Casimir bounds for a Heisenberg magnet in a field on a square pyramid

Site i has spin sᵢ and spin vector Sᵢ (ħ = 1). Enclose the lowest eigenvalue E₀ of
  H = S₁·S₂ + S₁·S₄ + 5S₁·S₅ + S₂·S₃ + 5S₂·S₅ + S₃·S₄ + 5S₃·S₅ + 5S₄·S₅ − 4Σᵢ Sᵢᶻ, with all spins 1/2

Bounds are rounded outwards (lower ones down, upper ones up). Percentages come from the rounded numbers as printed.

Giving each term its own lowest eigenvalue, E₀ ≥ −28. Larger blocks can do better, and the addition of angular momenta solves some of them.

If the spins of two groups of sites add up to p ≥ q, the scalar product of their spin vectors is at least −q(p + 1). Two groups of sites whose spins add up to p and q have, at total spin S, a scalar product of at least [S(S+1) − p(p+1) − q(q+1)]/2. When a block's field μ equals one of its allowed values of S, S(S+1)/2 − μS is least there. Allowing single bonds to take shares of the field, write H as the sum of the left sides in
  2(−S₁ᶻ) ≥ −1
  2(−S₃ᶻ) ≥ −1
  S₁·S₂ − (S₁ + S₂)ᶻ ≥ (2 − 2·(3/4))/2 − 1 = −3/4
  S₁·S₄ − (S₁ + S₄)ᶻ ≥ −3/4
  5S₁·S₅ ≥ −5·(1/2)·(3/2) = −15/4
  S₂·S₃ − (S₂ + S₃)ᶻ ≥ −3/4
  3S₂·S₅ ≥ −3·(1/2)·(3/2) = −9/4
  2[S₂·S₅ − (S₂ + S₅)ᶻ] ≥ 2[(2 − 2·(3/4))/2 − 1] = −3/2
  S₃·S₄ − (S₃ + S₄)ᶻ ≥ −3/4
  5S₃·S₅ ≥ −15/4
  3S₄·S₅ ≥ −9/4
  2[S₄·S₅ − (S₄ + S₅)ᶻ] ≥ −3/2
The shared terms add up: −2 − 1 − 1 = −4 for S₁ᶻ, S₃ᶻ; −1 − 1 − 2 = −4 for S₂ᶻ, S₄ᶻ; 3 + 2 = 5 for S₂·S₅, S₄·S₅; −2 − 2 = −4 for S₅ᶻ. So E₀ ≥ −20.

Allowing stars (a site with some of its neighbours), write H as the sum of the left sides in
  S₁·S₂ − (S₁ + S₂)ᶻ ≥ −3/4
  S₁·S₄ − (S₁ + S₄)ᶻ ≥ −3/4
  S₂·S₃ − (S₂ + S₃)ᶻ ≥ −3/4
  S₃·S₄ − (S₃ + S₄)ᶻ ≥ −3/4
  (4/3)[S₅·(S₁ + S₃) − (3/2)(S₁ + S₃ + S₅)ᶻ] ≥ (4/3)[(15/4 − 3/4 − 2)/2 − 9/4] = −7/3
  (4/3)[S₅·(S₂ + S₄) − (3/2)(S₂ + S₄ + S₅)ᶻ] ≥ −7/3
  (11/3)S₅·(S₁ + S₂ + S₃ + S₄) ≥ −(11/3)·(1/2)·3 = −11/2
Here −1 − 1 − (4/3)·(3/2) = −4 for S₁ᶻ, S₂ᶻ, S₄ᶻ, S₃ᶻ; 4/3 + 11/3 = 5 for S₁·S₅, S₃·S₅, S₂·S₅, S₄·S₅; −(4/3)·(3/2) − (4/3)·(3/2) = −4 for S₅ᶻ. So E₀ ≥ −79/6 ≥ −13.1667.

Over all pairs of a group with total spin S, Σ Sᵢ·Sⱼ = [S(S+1) − Σ sᵢ(sᵢ+1)]/2. Allowing fully connected groups, write H as the sum of the left sides in
  (1/5)[S₁·S₂ − (S₁ + S₂)ᶻ] ≥ (1/5)[(2 − 2·(3/4))/2 − 1] = −3/20
  S₁·S₄ − (S₁ + S₄)ᶻ ≥ −3/4
  S₂·S₃ − (S₂ + S₃)ᶻ ≥ −3/4
  (1/5)[S₃·S₄ − (S₃ + S₄)ᶻ] ≥ −3/20
  (89/25)S₅·(S₁ + S₂ + S₃ + S₄) ≥ −(89/25)·(1/2)·3 = −267/50
  (16/25)[S₅·(S₁ + S₂ + S₃ + S₄) − (5/2)(S₁ + S₂ + S₃ + S₄ + S₅)ᶻ] ≥ (16/25)[(35/4 − 3/4 − 6)/2 − 25/4] = −84/25
  (4/5)[S₁·S₂ + S₁·S₅ + S₂·S₅ − (3/2)(S₁ + S₂ + S₅)ᶻ] ≥ (4/5)[(15/4 − 3·(3/4))/2 − 9/4] = −6/5
  (4/5)[S₃·S₄ + S₃·S₅ + S₄·S₅ − (3/2)(S₃ + S₄ + S₅)ᶻ] ≥ −6/5
Here 1/5 + 4/5 = 1 for S₁·S₂, S₃·S₄; −1/5 − 1 − (16/25)·(5/2) − (4/5)·(3/2) = −4 for S₁ᶻ, S₂ᶻ; −1 − 1/5 − (16/25)·(5/2) − (4/5)·(3/2) = −4 for S₄ᶻ, S₃ᶻ; 89/25 + 16/25 + 4/5 = 5 for S₁·S₅, S₂·S₅, S₃·S₅, S₄·S₅; −(16/25)·(5/2) − (4/5)·(3/2) − (4/5)·(3/2) = −4 for S₅ᶻ. So E₀ ≥ −129/10 = −12.9. Allowing bipartite blocks (two groups with every bond between them) gains nothing.

For an upper bound, take the state with
  S₅ and S₁ + S₂ + S₃ + S₄ (spin 2) coupled to spin 3/2 up, with scalar product −3/2 and ⟨S₁ᶻ⟩ = ⟨S₂ᶻ⟩ = ⟨S₃ᶻ⟩ = ⟨S₄ᶻ⟩ = 9/20, ⟨S₅ᶻ⟩ = −3/10
In a group of sites at its largest spin p, Sᵢ acts as sᵢ/p times the group's spin, and an inner bond gives sᵢsⱼ. The moments follow from a rule: if spins p and q are coupled to total spin S with Sᶻ = S, the first has the mean z component [S(S+1) + p(p+1) − q(q+1)]/(2S + 2). This gives ⟨H⟩ = 1/4 + 1/4 + 5·(−3/8) + 1/4 + 5·(−3/8) + 1/4 + 5·(−3/8) + 5·(−3/8) − 4·(3/2) = −25/2 = −12.5.

Hence −12.9 ≤ E₀ ≤ −12.5, a gap of 3.2% of the trial energy's depth below the spectrum's mean (at 0). Numerically (uncertified) E₀ ≈ −12.5000, so the lower bound has all of the slack.